Two-electron density-matrix bounds for triplet NbCH₂⁺, (8e, 9o)

The model geometry, chosen for the triplet, is planar Cs, with these bond lengths in Å: Nb–C 1.83; C–H1 1.18; C–H2 1.11. Angles: H1–C–H2 113°, H1–C–Nb 79°. H is the Coulomb Hamiltonian of 8 electrons in the 9 natural orbitals of a ³A″ CASSCF/def2-SVP (core potential on Nb) solution, with 6 inner orbitals (5 a′, 1 a″) kept full. This finite model is defined by its integrals in double precision, and its lower bounds say nothing about the continuum.

Orbitals (Cs labels; main atomic weights):
1 (a′): σ(Nb–C, C–H1); C 2p 33%, H1 1s 30%, C 2s 19%
2 (a′): σ(Nb–C, C–H1); C 2p 46%, Nb 4d 33%
3 (a″): π(Nb–C); Nb 4d 51%, C 2p 48%
4 (a″): Nb 4d
5 (a′): on Nb; Nb 4d 69%, Nb 5s 22%
6 (a″): π*(Nb–C); C 2p 51%, Nb 4d 47%
7 (a′): mixed; Nb 4d 50%, C 2p 26%
8 (a′): σ*(C–H1); C 2p 31%, H1 1s 29%, C 2s 15%, non-valence 10%
9 (a′): mixed; Nb 4d 27%, H1 1s 21%, Nb 5s 17%, non-valence 30%

The determinant Φ with occupations |222110000⟩ and unpaired spins up lies at −95.0032 hartree. E is H's lowest triplet eigenvalue, in millihartree (mEh) from there, and −E will be called the correlation energy. How closely does each positivity condition bound E, and what does it forbid?

Energy bounds are rounded outwards (lower ones down, upper ones up). The gaps and percentages that follow come from the printed numbers, and are rounded down where marked ≥.

⟨H⟩ is linear in the one- and two-electron density matrices (the moments), so its minimum under conditions that every state obeys is a lower bound, here certified in interval arithmetic. The minimizing moments are called the optimum. With annihilators a, occupations n = a†a and their total N, ⟨B†B⟩ ≥ 0 for any linear combination B of monomials aa (D), a†a† (Q) or a†a (G). For aaa (T1) or a†aa (T2), the three-electron terms cancel in ⟨B†B + BB†⟩ ≥ 0. T2′ is ⟨B†B + CC†⟩ ≥ 0, where C is of type a†aa and B adds single annihilators to it. The moments are averaged over the triplet (Ψ's below, too), and obey the sum rules ⟨S²⟩ = 2 and ⟨X(N − 8)⟩ = 0 for X = 1 or a†a. So the 8 electrons form 9 singlet and 19 triplet pairs, and the 10 holes 14 and 31. The 918 distinct moments fill blocks of these sizes.
operators | A′ | A″
D, Q, spin 0 | 27 | 18
D, Q, spin 1 | 18 | 18
G, spin 0 | 45 | 36
G, spin 1 | 45 | 36
T1, spin 1/2 | 124 | 116
T1, spin 3/2 | 38 | 46
T2, spin 1/2 | 378 | 351
T2, spin 3/2 | 162 | 162

H couples Φ by V = 140 mEh to a function with occupations |220112000⟩ that lies Δ = 530 above it, so those two alone reach about Δ/2 − √(V² + Δ²/4) = −35. Full CI (3,804 ³A″ functions) gives a state Ψ with the leading weights |222110000⟩ 0.897, |220112000⟩ 0.030, |211111100⟩ 0.019, |221111000⟩ 0.0098, |202110200⟩ 0.0082, |121111010⟩ 0.0049 and occupations 1.969, 1.940, 1.894, 1.000, 0.999, 0.106, 0.054, 0.024, 0.014. Ψ proves E ≤ −118.648 and is numerically exact, so a lower bound's gap to that is its own slack. Among cheaper upper bounds, CISD (290 functions) gives −108.7, CISDT (1,246 functions) gives −111.0 and CISDTQ (2,664 functions) gives −118.29, with excitations counted by orbital occupations.

In the ladder, Pauli caps each spin orbital at one electron. An eigenvalue is the least value of a condition's mean square over B with coefficients of norm 1, and the last column has those below −10⁻⁵ of the next two conditions, at each optimum.
conditions | E ≥ | gap | gap over −E | seconds | eigenvalues
D | −3140 | 3021.352 | 2546% | 0.2 | Q −3.0, G −12
D+Pauli | −2518 | 2399.352 | 2022% | 0.3 | Q −1.0, G −5.0
DQ | −1430 | 1311.352 | 1105% | 0.4 | G −2.9, T1 −0.50
DG | −146.0 | 27.352 | 23% | 0.4 | Q −0.087, T1 −0.089
DQG | −142.0 | 23.352 | 20% | 0.5 | T1 −0.020, T2 −0.030
DQG+T1 | −130.14 | 11.492 | 9.7% | 1.1 | T2 −0.0062, T2′ −0.010
DQG+T2 | −124.29 | 5.642 | 4.8% | 9.6 | T1 −0.00046, T2′ −0.0034
DQG+T1+T2 | −124.20 | 5.552 | 4.7% | 10 | T2′ −0.0033
DQG+T1+T2′ | −120.454 | 1.806 | 1.5% | 12 | –

D alone lets orbital 1 [σ(Nb–C, C–H1)] hold 3.26 electrons, and Pauli closes 21% of the D gap.

The D+Pauli optimum violates Q, for example on orbital 4 [Nb 4d]. For B = a†₄↑a†₄↓, B†B = (1−n₄↑)(1−n₄↓) = 1 − n₄↑ − n₄↓ + n₄↑n₄↓ has the mean 0.001 in Ψ, but −0.978 in that optimum. In all, Q closes 45% of the D+Pauli gap. Imposing this inequality alone gives E ≥ −2488, or 2.8% of the gain from Q.

The DQ optimum violates G, for example on orbitals 3 [π(Nb–C)], 5 [on Nb], 6 [π*(Nb–C)] and 8 [σ*(C–H1)]. Take B₁ = a†₆↑a₈↓ and B₂ = a†₃↑a₅↓.
rounded mean of | Ψ | DQ
B₁†B₁ = (1−n₆↑)n₈↓ = n₈↓ − n₆↑n₈↓ | 0.009 | 0.236
B₂†B₂ = (1−n₃↑)n₅↓ = n₅↓ − n₃↑n₅↓ | 0.026 | −0.162
B₁†B₂ = a†₈↓a₆↑a†₃↑a₅↓ = a†₃↑a†₈↓a₆↑a₅↓ | −0.003 | 0.904
The last column's −0.162 for B₂ is already impossible, and the cross term makes it worse. For B = B₁ − B₂, ⟨B†B⟩ = 0.236 − 0.162 − 2×0.904 = −1.734, against 0.041 in Ψ. In all, G closes 98% of the DQ gap. Imposing this 2×2 block alone gives E ≥ −1420, or 0.8% of the gain from G. All of G on these 4 orbitals gives E ≥ −1391, or 3.0% of that gain.

The DG optimum violates Q, for example on orbitals 2 [σ(Nb–C, C–H1)] and 5 [on Nb]. Take B₁ = a†₂↑a†₂↓ and B₂ = a†₅↑a†₅↓.
rounded mean of | Ψ | DG
B₁†B₁ = (1−n₂↑)(1−n₂↓) = 1 − n₂↑ − n₂↓ + n₂↑n₂↓ | 0.013 | 0.017
B₂†B₂ = (1−n₅↑)(1−n₅↓) = 1 − n₅↑ − n₅↓ + n₅↑n₅↓ | 0.003 | 0.006
B₁†B₂ = a₂↓a₂↑a†₅↑a†₅↓ = a†₅↑a†₅↓a₂↓a₂↑ | 0.000 | −0.056
In the last column the cross term's size exceeds the Cauchy–Schwarz limit √(0.017×0.006) = 0.010. For B = B₁ + B₂, ⟨B†B⟩ = 0.017 + 0.006 − 2×0.056 = −0.089, against 0.016 in Ψ. In all, Q closes 15% of the DG gap. Imposing this 2×2 block alone gives E ≥ −145.7, or 7.5% of the gain from Q. All of Q on these 2 orbitals gives E ≥ −145.7, or 7.5% of that gain.

The DQG optimum violates T1, for example on orbitals 4 [Nb 4d] and 6 [π*(Nb–C)]. For B = a₆↑a₄↓a₄↑ (braces are anticommutators), {B†, B} = n₄↑n₄↓n₆↑ + (1−n₄↑)(1−n₄↓)(1−n₆↑) = 1 − n₄↑ − n₄↓ − n₆↑ + n₄↑n₄↓ + n₄↑n₆↑ + n₄↓n₆↑ has the rounded mean 0.000 in Ψ, but −0.005 in that optimum. In all, T1 closes 51% of the DQG gap. Imposing this inequality alone gains next to nothing. All of T1 on these 2 orbitals gains next to nothing.

The DQG optimum violates T2, for example on orbitals 3 [π(Nb–C)] and 4 [Nb 4d]. For B = a†₃↓a₄↓a₄↑, {B†, B} = (1−n₃↓)n₄↑n₄↓ + n₃↓(1−n₄↑)(1−n₄↓) = n₃↓ − n₃↓n₄↑ − n₃↓n₄↓ + n₄↑n₄↓ has the mean 0.001 in Ψ, but −0.006 in that optimum. In all, T2 closes 76% of the DQG gap. Imposing this inequality alone gains next to nothing. All of T2 on these 2 orbitals gains next to nothing.

The DQG+T1 optimum violates T2, for example on orbitals 4 [Nb 4d] and 9 [mixed]. Take B₁ = n₉↑a₄↑, B₂ = n₉↓a₄↑ and B₃ = a†₉↓a₉↑a₄↓.
rounded mean of | Ψ | DQG+T1
{B₁†, B₁} = n₄↑n₉↑ + (1−n₄↑)n₉↑ = n₉↑ | 0.0068 | 0.0096
{B₂†, B₂} = n₄↑n₉↓ + (1−n₄↑)n₉↓ | 0.0068 | 0.0096
{B₃†, B₃} = n₄↓n₉↑(1−n₉↓) + (1−n₄↓)(1−n₉↑)n₉↓ | 0.0029 | 0.0005
{B₁†, B₂} = n₄↑n₉↑n₉↓ + (1−n₄↑)n₉↑n₉↓ = n₉↑n₉↓ | 0.0039 | 0.0074
{B₁†, B₃} = a†₉↓a₉↑a₄↓a†₄↑a†₉↑a₉↑ = −a†₄↑a†₉↓a₉↑a₄↓ | −0.0001 | −0.0017
{B₂†, B₃} = a†₄↑a†₉↓a₉↓a†₉↓a₉↑a₄↓ = a†₄↑a†₉↓a₉↑a₄↓ | 0.0001 | 0.0017
For B = B₁ − B₂ + 2B₃, the last column gives ⟨B†B + BB†⟩ = 0.0096 + 0.0096 + 4×0.0005 − 2×0.0074 − 4×0.0017 − 4×0.0017 = −0.0072, against 0.0166 in Ψ. In all, T2 closes 52% of the DQG+T1 gap. Imposing this 3×3 block alone gives E ≥ −130.12, or 0.3% of the gain from T2. All of T2 on these 2 orbitals gives E ≥ −130.12, or 0.3% of that gain.

T2′ closes 67% of the DQG+T1+T2 gap. Its eigenvalue −0.0033 at that optimum belongs to B = 0.79 a₆↑ − 0.24 a₃↑ − 0.16 n₃↑a₆↑ + 0.14 a†₆↓a₃↓a₃↑ + 0.13 a†₃↓a₆↓a₃↑ + …

The optima's moments, here and above, are uncertified. In this selection, n with no arrow counts both spins, and S is an orbital's spin.
rounded mean of | Ψ | DQG+T1+T2′ | DQG+T1 | DQG | DQ
n₁ | 1.969 | 1.968 | 1.965 | 1.963 | 0.972
n₂ | 1.940 | 1.937 | 1.929 | 1.928 | 1.025
n₃ | 1.894 | 1.889 | 1.879 | 1.858 | 1.026
n₄ | 1.000 | 1.000 | 0.998 | 0.998 | 1.001
n₅ | 0.999 | 0.999 | 1.000 | 0.998 | 0.963
n₆ | 0.106 | 0.111 | 0.119 | 0.129 | 0.967
n₇ | 0.054 | 0.057 | 0.063 | 0.068 | 0.940
n₈ | 0.024 | 0.025 | 0.028 | 0.033 | 0.866
n₉ | 0.014 | 0.015 | 0.019 | 0.024 | 0.241
a†₆↑a†₆↓a₃↓a₃↑ | −0.172 | −0.173 | −0.179 | −0.191 | −0.030
a†₇↑a†₇↓a₂↓a₂↑ | −0.096 | −0.097 | −0.104 | −0.106 | −0.022
a†₈↑a†₈↓a₁↓a₁↑ | −0.061 | −0.062 | −0.071 | −0.084 | −0.003
S₄·S₅ | 0.248 | 0.248 | 0.246 | 0.249 | −0.012
S₂·S₇ | −0.014 | −0.014 | −0.015 | −0.017 | 0.282

So −120.454 ≤ E ≤ −118.648. CISD provably holds at least 108.7/142.0 ≥ 76.5% of the correlation energy by DQG, and 108.7/120.454 ≥ 90.2% by DQG+T1+T2′.